Ising model on the NbO net, with J₁, J₂, J₄′ and h

The infinite NbO net consists of the integer points (x, y, z) with one or two odd coordinates, with metric R² = x² + y² + z². Each site has a spin σ = ±1, and H = Σ J σᵢσⱼ − Σ h σᵢ, counting each pair once, with couplings labelled by symmetry class.

class | R² | example | pairs per site
1 | 1 | (1,0,0) to (1,1,0) | 2
2 | 2 | (1,0,0) to (0,1,0) | 4
4′ | 4 | (−1,0,0) to (1,0,0), no site at its midpoint | 1

Bound the ground-state energy per site, E₀, for (J₁, J₂, J₄′, h) = (−4, 2, 2, 3), (5, 1, 1, 29), (−3, 2, 1, 10), (−4, 2, −1, 6), (8, 2, 1, 3) and (3, −2, 2, 2).

With spatial averages M = ⟨σ⟩ and C = ⟨σᵢσⱼ⟩, the energy per site is E = 2J₁C₁ + 4J₂C₂ + J₄′C₄′ − hM. An inequality that holds in every state of a small cluster can be averaged over all the cluster's symmetry images. That makes it a linear constraint on these moments in any configuration, periodic or not. Below, a, b, c, … are the values on a cluster's sites, in order, and brackets give the classes of their pairs. Each step adds a constraint that the last optimum violates, and minimizes E again. The steps were picked from a wider search, with the final certificate known.

For (−4, 2, 2, 3), E = −3M − 8C₁ + 8C₂ + 2C₄′. Term by term, E ≥ −21 at the moments (M, C₁, C₂, C₄′) = (1, 1, −1, −1).
On the pair a (−1,0,0), b (1,0,0) [in class 4′], L₁ = ⟨(1−a)(1−b)⟩ = 1 − 2M + C₄′ ≥ 0. It was −2 at the last optimum; now linear programming gives E ≥ −18 at (0, 1, −1, −1).
On the right triangle a (1,0,0), b (0,1,0), c (1,1,0) [ac, bc in class 1; ab in 2], ⟨(a+b−c)²⟩ = 3 − 4C₁ + 2C₂ ≥ 1, as the sum is odd, so L₂ = 1 − 2C₁ + C₂ ≥ 0. It was −2; now E ≥ −10 at (0, 0, −1, −1).
On (1,0,0), (0,1,0), (0,0,1) [all pairs in class 2], (a+b+c)² ≥ 1 gives L₃ = 1 + 3C₂ ≥ 0. It was −2; now E ≥ −22/3 at (0, 1/3, −1/3, −1).
On (−1,0,0), (1,0,0), (0,1,0) [ac, bc in 2; ab in 4′], (a+b+c)² ≥ 1 gives L₄ = 1 + 2C₂ + C₄′ ≥ 0. It was −2/3; now E ≥ −7 at (1/3, 1/3, −1/3, −1/3).
On the square a (0,−1,0), b (−1,0,0), c (1,0,0), d (0,1,0) [ab, ac, bd, cd in 2; ad, bc in 4′], ⟨(a+b+c+d−1)²⟩ = 5 − 8M + 8C₂ + 4C₄′ ≥ 1, so L₅ = 1 − 2M + 2C₂ + C₄′ ≥ 0. It was −2/3; now E ≥ −6 at (0, 1/2, 0, −1).
The certificate is E + 6 = 4L₂ + (1/2)L₄ + (3/2)L₅, in which no term is negative. From above, a search of periodic cells suggests σ = −1 only at (1,0,0), (0,1,0), (1,1,0), (2,1,0), (3,1,0), (0,0,1), (1,0,1), (0,1,1), (0,2,1), (0,3,1), (1,0,2), (1,0,3), with periods (2,2,2), (2,−2,2), (−2,2,2) (24-site cell). Per cell 12 of 48, 48 of 96 and 24 of 24 pairs are antiparallel, which matches the optimum, so E₀ = −6.
Relative to the ordering energy (a uniformly random configuration’s energy minus this one’s), 6, the gap went 250%, 200%, 67%, 22%, 17%, 0, and dropping one constraint reopens it to 89% (L₂), 5.6% (L₄) or 17% (L₅). For general couplings the multipliers are −J₁ on L₂, (J₁ + 4J₂ − h)/2 on L₄, h/2 on L₅ and (2J₄′ − J₁ − 4J₂)/2 on (1 + C₄′). Varying J₂ alone, the proof holds for 7/4 ≤ J₂ ≤ 2.

For (5, 1, 1, 29), E = −29M + 10C₁ + 4C₂ + C₄′. With L₁ to L₅, E ≥ −38 at (1, −1, 0, 1).
On (1,0,0), (1,1,0) [in class 1], L₆ = ⟨(1−a)(1−b)⟩ = 1 − 2M + C₁ ≥ 0. It was −2; now E ≥ −49/3 at (2/3, 1/3, −1/3, 1).
On (1,0,0), (0,1,0) [in class 2], L₇ = ⟨(1−a)(1−b)⟩ = 1 − 2M + C₂ ≥ 0. It was −2/3; now E ≥ −29/2 at (1/2, 0, 0, 0).
On a (0,−1,0), b (−1,0,0), c (1,0,0), d (0,1,0), e (0,0,1) [ab, ac, ae, bd, be, cd, ce, de in 2; ad, bc in 4′], ⟨(a+b+c+d+e−2)²⟩ = 9 − 20M + 16C₂ + 4C₄′ ≥ 1, so L₈ = 2 − 5M + 4C₂ + C₄′ ≥ 0. It was −1/2; now E ≥ −72/5 at (3/5, 1/5, 1/5, 1/5).
On the regular octahedron a (0,0,−1), b (0,−1,0), c (−1,0,0), d (1,0,0), e (0,1,0), f (0,0,1) [ab, ac, ad, ae, bc, bd, bf, ce, cf, de, df, ef in 2; af, be, cd in 4′], ⟨(a+b+c+d+e+f−3)²⟩ = 15 − 36M + 24C₂ + 6C₄′ ≥ 1, so L₉ = 7 − 18M + 12C₂ + 3C₄′ ≥ 0. It was −4/5; now E ≥ −43/3 at (2/3, 1/3, 1/3, 1/3).
The certificate is E + 43/3 = (3/4)L₁ + 10L₆ + 3L₇ + (1/12)L₉. Take σ = −1 only at (1,0,0), with periods (1,1,1), (1,−1,1), (2,0,−2) (6-site cell). Per cell 4 of 12, 8 of 24 and 2 of 6 pairs are antiparallel, which matches the optimum, so E₀ = −43/3.
Relative to the ordering energy, 43/3, the gap went 165%, 14%, 1.2%, 0.47%, 0, and dropping one constraint reopens it to 7.0% (L₁), 137% (L₆), 4.7% (L₇) or 0.47% (L₉). The simpler choice of σ = +1 everywhere has moments (1, 1, 1, 1), so the certificate's nonzero term is L₉ = 4, and it lies (1/12)·4 = 1/3 above the lower bound.

For (−3, 2, 1, 10), E = −10M − 6C₁ + 8C₂ + C₄′. With L₁ to L₉, E ≥ −23/3 at (2/3, 2/3, 1/3, 1/3).
The certificate is E + 23/3 = (1/2)L₁ + 3L₂ + 3L₇ + (1/6)L₉. Take σ = −1 only at (0,0,1), (0,1,1), with periods (0,2,0), (2,0,2), (2,0,−2) (12-site cell). Per cell 4 of 24, 16 of 48 and 4 of 12 pairs are antiparallel, which matches the optimum, so E₀ = −23/3.
Relative to the ordering energy, 23/3, dropping one constraint reopens the gap to 8.7% (L₁), 43% (L₂), 8.7% (L₇) or 1.7% (L₉). As C₄′ = 1/3 + (1/2)L₁ − 2L₇ + (1/6)L₉, any configuration within ε of E₀ has 1/3 − (2/3)ε ≤ C₄′ ≤ 1/3 + ε.

For (−4, 2, −1, 6), E = −6M − 8C₁ + 8C₂ − C₄′. With L₁ to L₉, E ≥ −25/3 at (1/3, 1/3, −1/3, 1).
The certificate is E + 25/3 = 4L₂ + (1/3)L₃ + 3L₇ + (1 − C₄′). Take σ = −1 only at (0,0,1), (1,0,1), with periods (2,0,0), (0,2,0), (0,0,2) (6-site cell). Per cell 4 of 12, 16 of 24 and 0 of 6 pairs are antiparallel, which matches the optimum, so E₀ = −25/3.
Relative to the ordering energy, 25/3, dropping one constraint reopens the gap to 64% (L₂). Dropping just L₃ or L₇ costs nothing. For general couplings the multipliers are −J₁ on L₂, (2J₁ + 8J₂ − h)/6 on L₃, h/2 on L₇ and −J₄′ on (1 − C₄′). Varying J₂ alone, the proof holds for J₂ ≥ 7/4. Below 7/4 the structure is beaten by σ = +1 everywhere, with moments (1, 1, 1, 1).

For (8, 2, 1, 3), E = −3M + 16C₁ + 8C₂ + C₄′. With L₁ to L₉, E ≥ −19 at (0, −1, −1/3, −1/3).
On the sites of L₂, (a+b+c)² ≥ 1 gives L₁₀ = 1 + 2C₁ + C₂ ≥ 0. It was −4/3; now E ≥ −37/4 at (1/4, −1/2, 0, −1/2).
On a (−1,0,0), b (1,0,0), c (0,1,0), d (1,1,0), e (0,0,1), f (1,0,1), g (0,1,1), add these lines, whose means follow the arrows:
  −2(b + c + d + e + f + g) → −12M
  5(cg + eg) + 2(bd + bf + cd + ef) → 18C₁
  5ce + 2(df + dg + fg) − (bc + be) − 3(ac + ae) → 3C₂
  3ab → 3C₄′
  2(cf + de) − bg − 3ag → 0, in a further class 3, with R² = 3
Over 2⁷ states the least sum is −12, so L₁₁ = 4 − 4M + 6C₁ + C₂ + C₄′ ≥ 0. It was −1/2; now E ≥ −9 at (1/4, −7/16, −1/8, −1/4).
The certificate is E + 9 = (1/2)L₅ + (13/2)L₁₀ + (1/2)L₁₁. Take σ = −1 only at (3,0,0), (0,1,0), (2,1,0), (1,2,0), (1,3,0), (0,0,1), (1,0,1), (2,1,1), (0,2,1), (1,1,2), (1,0,3), (0,1,3), with periods (2,2,2), (2,−2,2), (−2,2,2) (24-site cell). Per cell 36 of 48, 48 of 96 and 24 of 24 pairs are antiparallel, and the moments are (0, −1/2, 0, −1), so E₀ = −9.
Relative to the ordering energy, 9, the gap went 111%, 2.8%, 0, and dropping one constraint reopens it to 1.6% (L₅), 89% (L₁₀) or 2.8% (L₁₁). The simpler choice of σ = −1 only where x + y ≡ 0 mod 2 (3-site cell) has moments (1/3, −1/3, −1/3, 1), so the certificate's nonzero terms are L₅ = 2/3 and L₁₁ = 4/3, and it lies (1/2)·(2/3) + (1/2)·(4/3) = 1 above the lower bound.

For (3, −2, 2, 2), E = −2M + 6C₁ − 8C₂ + 2C₄′. With L₁ to L₁₁, E ≥ −15 at (−1/2, −1, 1, −1).
On the sites of L₄, (a+b−c)² ≥ 1 gives L₁₂ = 1 − 2C₂ + C₄′ ≥ 0. It was −2; now E ≥ −12 at (0, −1, 1, 1).
The certificate is E + 12 = L₆ + 2L₁₂ + 5(1 + C₁) + 4(1 − C₂). Take σ = −1 only where x + y + z ≡ 0 mod 2 (6-site cell). Per cell 12 of 12, 0 of 24 and 0 of 6 pairs are antiparallel, which matches the optimum, so E₀ = −12.
Relative to the ordering energy, 12, the gap went 25%, 0, and dropping one constraint reopens it to 25% (L₁₂). Dropping just L₆ costs nothing. For general couplings the multipliers are h/2 on L₆, J₄′ on L₁₂, (4J₁ − h)/2 on (1 + C₁) and −4J₂ − 2J₄′ on (1 − C₂). Varying h alone, the proof holds for 0 ≤ h ≤ 12. Above 12 the structure is beaten by σ = +1 everywhere, with moments (1, 1, 1, 1).

The searches whose results were kept took 0.8 s.